A Jastrow factor for the transverse-field Ising model on an open chain of five sites

Each site has a spin ½ with Pauli matrices X, Y, Z, and a string is a product of these. Enclose the lowest eigenvalue E₀ of
  (a) H = Z₁Z₂ + Z₂Z₃ + Z₃Z₄ + Z₄Z₅ − X₁ − X₂ − X₃ − X₄ − X₅
  (b) H = −Z₁Z₂ + 2Z₂Z₃ + 2Z₃Z₄ − Z₄Z₅ − X₁ − 5X₂ − 2X₃ − 5X₄ − X₅

Bounds are rounded outwards (lower ones down, upper ones up). Percentages come from the rounded numbers as printed.

(a) Call a bond broken if its ZZ term is positive, and let ψ be the product of a factor x for each broken bond. No off-diagonal element of H is positive, so the least value of Hψ/ψ is a lower bound (Barta). Flipping a spin multiplies ψ by x for each of its bonds that breaks, and by 1/x for each that heals. Divide the size of each ZZ coupling into shares for its first and second site. Then Hψ/ψ is a sum over sites of a field term, the coefficient of X times those factors, and a bond term, the shares of the broken bonds minus those of the others. Each site can be minimized separately. Take
bond | x | shares of its two sites
1–2 | 3/5 | 1/2, 1/2
2–3 | 2/3 | 1/2, 1/2
3–4 | 2/3 | 1/2, 1/2
4–5 | 3/5 | 1/2, 1/2
Each line names a site's bonds, and gives its field term plus its bond term for every pattern, in binary order with 1 for broken (00, 01, 10, 11 for two bonds):
  sites 1 (1–2) and 5 (4–5), x = (3/5), shares (1/2): −3/5 − 1/2, −5/3 + 1/2; least −7/6
  site 2 (1–2, 2–3), x = (3/5, 2/3), shares (1/2, 1/2): −2/5 − 1, −9/10, −10/9, −5/2 + 1; least −3/2
  site 3 (2–3, 3–4), x = (2/3, 2/3), shares (1/2, 1/2): −4/9 − 1, −1, −1, −9/4 + 1; least −13/9
  site 4 (3–4, 4–5), x = (2/3, 3/5), shares (1/2, 1/2): −2/5 − 1, −10/9, −9/10, −5/2 + 1; least −3/2
So E₀ ≥ −7/6 − 3/2 − 13/9 − 3/2 − 7/6 = −61/9 ≥ −6.7778.

For an upper bound, start from the state with X₁ = X₂ = X₃ = X₄ = X₅ = 1. With c = cos θ and s = sin θ, U = exp(iθG/2) has U†PU = cP + i·sPG if P anticommutes with G. Apply U in turn for
  G = Z₃Y₄, c₁ = 15/17, s₁ = −8/17
  G = Z₄Y₅, c₂ = 15/17, s₂ = −8/17
  G = Y₂Z₃, c₃ = 15/17, s₃ = −8/17
  G = Y₁Z₂, c₄ = 15/17, s₄ = −8/17
Only products of the fixed strings have nonzero means in the starting state, so ⟨Z₁Z₂⟩ = s₄ = −8/17, ⟨Z₂Z₃⟩ = s₃ = −8/17, ⟨Z₃Z₄⟩ = s₁ = −8/17, ⟨Z₄Z₅⟩ = s₂ = −8/17, ⟨X₁⟩ = c₄ = 15/17, ⟨X₂⟩ = c₃c₄ = 225/289, ⟨X₃⟩ = c₁c₃ = 225/289, ⟨X₄⟩ = c₁c₂ = 225/289, ⟨X₅⟩ = c₂ = 15/17. This gives ⟨H⟩ = −8/17 − 8/17 − 8/17 − 8/17 − 15/17 − 225/289 − 225/289 − 225/289 − 15/17 = −1729/289 ≤ −5.9826.

Hence −6.7778 ≤ E₀ ≤ −5.9826, a gap of 13% of the trial energy's depth below the spectrum's mean (at 0). Numerically (uncertified) E₀ ≈ −6.0267, so the lower bound has 94% of the slack.

(b) Take
bond | x | shares of its two sites
1–2 | 4/5 | 1/4, 3/4
2–3 | 4/5 | 3/2, 1/2
3–4 | 4/5 | 1/2, 3/2
4–5 | 4/5 | 3/4, 1/4
The site terms are
  sites 1 (1–2) and 5 (4–5), x = (4/5), shares (1/4): −4/5 − 1/4, −5/4 + 1/4; least −21/20
  site 2 (1–2, 2–3), x = (4/5, 4/5), shares (3/4, 3/2): −16/5 − 9/4, −5 + 3/4, −5 − 3/4, −125/16 + 9/4; least −23/4
  site 3 (2–3, 3–4), x = (4/5, 4/5), shares (1/2, 1/2): −32/25 − 1, −2, −2, −25/8 + 1; least −57/25
  site 4 (3–4, 4–5), x = (4/5, 4/5), shares (3/2, 3/4): −16/5 − 9/4, −5 − 3/4, −5 + 3/4, −125/16 + 9/4; least −23/4
So E₀ ≥ −21/20 − 23/4 − 57/25 − 23/4 − 21/20 = −15.88.

For an upper bound, start from the state with X₁ = X₂ = X₃ = X₄ = X₅ = 1. Apply U in turn for
  G = Y₃Z₄, c₁ = 24/25, s₁ = −7/25
  G = Y₂Z₃, c₂ = 24/25, s₂ = −7/25
Then ⟨Z₁Z₂⟩ = ⟨Z₄Z₅⟩ = 0, ⟨Z₂Z₃⟩ = s₂ = −7/25, ⟨Z₃Z₄⟩ = s₁ = −7/25, ⟨X₁⟩ = ⟨X₅⟩ = 1, ⟨X₂⟩ = c₂ = 24/25, ⟨X₃⟩ = c₁c₂ = 576/625, ⟨X₄⟩ = c₁ = 24/25. This gives ⟨H⟩ = 2·(−7/25) + 2·(−7/25) − 1 − 5·(24/25) − 2·(576/625) − 5·(24/25) − 1 = −14.5632.

Hence −15.88 ≤ E₀ ≤ −14.5632, a gap of 9.0% of the trial energy's depth below the spectrum's mean (at 0). Numerically E₀ ≈ −14.7545, so the lower bound has 85% of the slack.